32 particles with the Riesz repulsion 1/r² in a periodic 3D cell

32 identical classical particles lie in a periodic cell of volume 32, which is the primitive cell of an fcc lattice. They and their images interact by v(r) = 1/r², in a uniform neutralizing background. Enclose e₀, the least value of the energy per particle e.

Bounds are rounded outwards (lower ones down, upper ones up). Gaps come from the printed bounds.

The edges are 3.564, 3.564, 3.564, and the wave exp(2πik·x) with indices (n₁ n₂ n₃) has k² = q/25.398, where q = 3n₁² + 3n₂² + 3n₃² − 2n₁n₂ − 2n₁n₃ − 2n₂n₃. Take Ewald's split v = s + w with s = ∫ exp(−τr²) dτ over τ > π, and let a hat denote the Fourier transform. Then e = b + ½ Σ s(r) + ½ Σ m ŵ(k). The first sum is over a particle's partners and images, averaged over particles, and the second over k ≠ 0, with m = |Σ exp(2πik·x)|²/1024. The constant is b = [−ŝ(0) − w(0)]/2 = −4.71239. Both sums are nonnegative, so e₀ ≥ −4.713.

A Bravais lattice fits if its reciprocal basis has integer indices with determinant ±32. The best found are:
basis | q | first three r (partners) | ½ Σ s | ½ Σ m ŵ | e, at most
(2 −2 0) (2 0 −2) (4 2 2) | 32, 32, 32 | 1.091 (8), 1.26 (6), 1.782 (12) | 0.09278 | 0.08270 | −4.5369
(1 −2 −2) (3 0 2) (3 4 2) | 27, 27, 35 | 0.971 (2), 1.157 (6), 1.179 (4) | 0.10737 | 0.09431 | −4.5107
(1 0 3) (2 −2 0) (4 2 2) | 24, 32, 32 | 1.045 (4), 1.091 (4), 1.26 (2) | 0.10670 | 0.09828 | −4.5074
(1 0 3) (3 3 1) (3 −1 1) | 24, 27, 35 | 0.99 (2), 1.039 (2), 1.13 (2) | 0.11355 | 0.10353 | −4.4953
None of 304 numerical descents beats the first.

Following Delsarte and Yudin, move a function g(x) = Σ g_k cos(2πk·x)/32 from the first sum to the second. Both stay nonnegative if g lies below s summed over images and g_k ≥ −ŵ(k), and the bound rises by [g₀ − g(0)]/2. Linear programs find g, and Taylor bounds on boxes prove the inequality. Gaps are relative to the 0.175 between b and the upper bound. Unused waves have g_k = 0, so their ½ Σ m ŵ is dropped, which is listed for the best trial on the same scale. The relaxed (dual) optimum can give an unused wave an impossible m ≤ −0.002, and the first with k² < 5.5 is named.
q up to | waves | lower bound | gap | dropped | violated | seconds
8 | 26 | −4.698 | 92% | 47% | m(2 2 1) = −0.086 | 0.2
16 | 64 | −4.652 | 66% | 47% | m(3 2 2) = −0.091 | 0.2
27 | 168 | −4.6282 | 52% | 47% | m(4 3 1) = −0.098 | 0.5
59 | 530 | −4.5459 | 5.1% | 0.25% | m(5 5 3) = −0.35 | 1.8
91 | 940 | −4.5428 | 3.4% | under 0.1% | m(6 6 5) = −0.015 | 4.9
123 | 1458 | −4.5424 | 3.1% | under 0.1% | m(7 6 2) = −0.041 | 30
So −4.5424 ≤ e₀ ≤ −4.5369.

Some waves of the best certificate, with m averaged over those related by symmetry (uncertified; 0 means zero within the solvers' tolerance):
indices | number | q | k | ŵ | ŵ + g_k | m, relaxed | m, trial
(1 1 1) | 8 | 3 | 0.344 | 3.56 | 3.60 | 0 | 0
(1 1 0) | 6 | 4 | 0.397 | 2.53 | 2.55 | 0 | 0
(2 1 1) | 12 | 8 | 0.561 | 0.893 | 0.854 | 0 | 0
(2 2 1) | 24 | 11 | 0.658 | 0.473 | 0.416 | 0 | 0
(2 2 2) | 8 | 12 | 0.687 | 0.388 | 0.330 | 0 | 0
(2 2 0) | 6 | 16 | 0.794 | 0.185 | 0.126 | 0 | 0
(3 2 2) | 24 | 19 | 0.865 | 0.110 | 0.0543 | 0 | 0
(3 2 1) | 24 | 20 | 0.887 | 0.0925 | 0.0386 | 0 | 0
(3 3 2) | 24 | 24 | 0.972 | 0.0479 | 0.0087 | 0 | 0
(3 3 1) | 24 | 27 | 1.031 | 0.0297 | 0 | 0.044 | 0
(3 3 3) | 8 | 27 | 1.031 | 0.0297 | 0.0029 | 0 | 0
(4 2 2) | 12 | 32 | 1.122 | 0.0137 | 0 | 0.43 | 1
(4 3 2) | 48 | 35 | 1.174 | 0.00871 | 0 | 0.13 | 0
(3 3 0) | 6 | 36 | 1.191 | 0.00750 | 0 | 0.097 | 0
(4 3 3) | 24 | 36 | 1.191 | 0.00750 | 0.00065 | 0 | 0
(4 3 1) | 24 | 40 | 1.255 | 0.00415 | 0.0010 | 0 | 0
(4 4 3) | 24 | 43 | 1.301 | 0.00268 | 0.0012 | 0 | 0
(4 4 2) | 24 | 44 | 1.316 | 0.00231 | 0.0017 | 0 | 0
Over all waves, and from unrounded values, the trial's ½ Σ (ŵ + g_k) m is under 1% of the gap, and its pairs' s − g is the rest.

The infinite fcc crystal has e = −4.5372. That lies within the enclosure, so no frustration is proved.